Casimir inequalities for the spin-1 Heisenberg comb

Each cell n ∈ ℤ has spins aₙ and bₙ of length 1 (ħ = 1), and

H = Σₙ [aₙ·aₙ₊₁ + aₙ·bₙ].

Bound the ground-state energy per cell, e, in exact rationals by adding angular momenta.

Bounds and percentage ranges are rounded outwards (lower ends down, upper ends up). The gap and percentages come from the printed bounds.

Averaged over n, let x = ⟨aₙ·aₙ₊₁⟩ and y = ⟨aₙ·bₙ⟩, so that e = x + y. A block here is two groups of spins, with one coupling inside each and one between them. The pairs in a group of total length A add up to [A(A + 1) − Σs(s + 1)]/2, and groups of lengths A ≥ B have a scalar product in [−B(A + 1), AB]. A block's lowest level is a linear inequality on the means, and a linear program combines these.

Single bonds give x ≥ −2 and y ≥ −2, so e ≥ −2 − 2 = −4.

Blocks of three spins:
- a₁·(b₁ + a₂) ≥ −1×(2 + 1), so x + y ≥ −3 (the last optimum had −4).
Then e = (x + y) ≥ −3. An optimal point is x = −3/2, y = −3/2. Such blocks of four, five or six gain nothing in x and y alone.

All two-group blocks of up to six among seven consecutive spins (ordered a₁, b₁, a₂, …), with 10 unknowns, stay at −3.

From above, take products of blocks in which two groups at full length are coupled to their least total spin. The projection theorem gives the moments, and a bond between blocks has their product. Periods of 1, 2, 3 and 4 cells were searched.
- Single spins, repeated every two cells: point a₁, b₂ up and b₁, a₂ down. Then x = −1 and y = −1, so e ≤ −2.
- Pairs: nothing lower was found.
- Up to five spins, repeated every two cells: couple a₁ + b₂ (spin 2) with b₁ + a₂ (spin 2) to a singlet, so that, for example, ⟨a₁·b₁⟩ = −3/2. Then x = (−3/2 + 0)/2 = −3/4 and y = −3/2, so e ≤ −9/4 = −2.25.

Numerically, locally translation-invariant density matrices on 7 spins certify e ≥ −2.670 (0.8 s for the best cluster tried), and a matrix-product state of bond dimension 32 certifies e ≤ −2.615 (1 s). The gap between the rational bounds −3 and −9/4 is 0.750, about 29% of |e| ≈ 2.615. By the numerical bounds, the rational lower bound's own error is 44 to 52% of that gap.

The matrix-product state has x = −1.040 and y = −1.575 (uncertified).

With coupling J on the y bonds, e = x + Jy. Other blocks then matter too:
- a₂·(a₁ + a₃) ≥ −1×(2 + 1), so x ≥ −3/2.
- a₂·(a₁ + b₂ + a₃) ≥ −1×(3 + 1), so 2x + y ≥ −4.

J | optimal x, y | e ≥
0 to 1/2 | −3/2, −1 | −3/2 − J
1/2 to 4 | −1, −2 | −1 − 2J